Anharmonic zero-point energy of singlet GeH₂

In dimensionless normal coordinates q ∈ ℝ³, without rotational and Coriolis terms, model singlet GeH₂ by H = Σωᵢ(pᵢ² + qᵢ²)/2 + V₃ + V₄ + 0.2Σqᵢ⁶, with pᵢ = −i∂ᵢ. In cm⁻¹, ω₁ = 1894 (Ge–H stretch), ω₂ = 1887 (Ge–H stretch) and ω₃ = 936 (bend), and

V₃ = −393q₁²q₂ + 30q₁²q₃ − 129q₂³ + 36q₂q₃²,
V₄ = 12(q₁⁴ + q₂⁴) + 72q₁²q₂² − 31q₁²q₃² − 25q₂²q₃² − 0.47q₃⁴.

These are the leading terms, rounded, of a fit to B3LYP/def2-TZVPP gradients, and the sextic wall is added by hand. Bound the lowest eigenvalue E. All claims are about this model, not about experiment.

Bounds, including any figure marked "at least", are rounded outwards (lower ones down, upper ones up), and the threshold for t is rounded up. Widths and percentages come from the printed numbers.

The wall is needed. Without it, the potential along q = t(0, 0, 1) is 468t² − 0.47t⁴, negative beyond t = 31.6, so a wave packet moved out there has arbitrarily low energy.

The harmonic ground state has energy 2358.5, plus ¾(24 − 0.47) + ¼(72 − 31 − 25) = 21.6475 from V₄ and 1.125 from the wall. So E ≤ 2381.2725. At second order, V₃'s mean slopes lower this by 372²/3774 + 15²/1872 = 36.79, and its three-quantum states by 9.14 (6.80 from q₁²q₂). The result, 2335.34, is no bound.

For polynomials Wᵢ(q), ‖(∂ᵢ + Wᵢ)ψ‖² ≥ 0 says that pᵢ² ≥ ∂ᵢWᵢ − Wᵢ². So E ≥ L if the potential plus Σωᵢ(∂ᵢWᵢ − Wᵢ²)/2 − L is a sum of squares. A semidefinite program finds W and Gram matrices of sizes 13 and 7, which are then made exact and checked. The slack is the distance from L to the best upper bound, 2337.73, relative to the 43.5 by which the harmonic state lies above that.

terms in Wᵢ | coefficients | L | slack | time
linear | 7 | 1532.2 | 1850% | 100 ms
linear, and qᵢ², qᵢ³ | 12 | 2106.9 | 531% | 90 ms
any quadratic (without qᵢ³) | 17 | 2168.0 | 390% | 100 ms
cubic in qᵢ and one other mode | 30 | 2329.2 | 20% | 100 ms
any cubic | 33 | 2329.2 | 20% | 100 ms

Ritz's method gives E ≤ 2345.81 with up to 2 quanta (10 states), 2337.79 with up to 4 quanta (35 states) and 2337.73 with up to 6 quanta (84 states). Up to 14 quanta change none of these digits.

The last certificate's largest terms are

W₁ ≈ 0.997q₁ − 0.137q₁q₂ − 0.008q₁q₃² + 0.007q₁q₃ + 0.005q₁q₂²
W₂ ≈ 0.997q₂ − 0.132 − 0.067q₂² − 0.063q₁² + 0.008q₃²
W₃ ≈ 0.988q₃ + 0.021q₂q₃ + 0.018q₁² − 0.016q₁²q₃ − 0.016q₂²q₃

To first order, −393q₁²q₂ calls for 2·(−393)/5675 = −0.14 as the coefficient of q₁q₂ in W₁; the optimum has −0.14. The dual program is a relaxation: it minimizes the energy over moments of q that obey just these inequalities. The next table gives the fall in L when one Wᵢ alone is kept linear, and uncertified moments for linear W / cubic W / the best Ritz state.

mode | loss | ⟨q⟩ | ⟨q²⟩ | ⟨q⁴⟩
1 (1894) | 200 | 0 | 0.795 / 0.517 / 0.512 | 20.68 / 0.61 / 0.79
2 (1887) | 130 | 0.066 / 0.197 / 0.193 | 0.654 / 0.555 / 0.548 | 12.42 / 0.73 / 0.92
3 (936) | 4.3 | −0.078 / −0.017 / −0.017 | 1.199 / 0.513 / 0.513 | 39.58 / 0.79 / 0.79

Of the first row's slack, the second row (one-mode terms) removes 71%, and the fourth (those and pairs of modes) 98.9%. For this model of singlet GeH₂, 2329.2 ≤ E ≤ 2337.73, a width of 0.36% of E. The harmonic value 2358.5 is too high by at least 20, and the second-order one is not excluded. With the wall raised from 0.2, the same methods give [2334.0, 2340.4] (width 6.4) at 0.6 and [2341.6, 2349.3] (width 7.7) at 2.

Gaps and ratios use the printed bounds unless stated. Intermediate decimals and uncertified values are each rounded from full precision. The final lower bound is the row 'any cubic', and needs its whole certificate, not just the terms printed.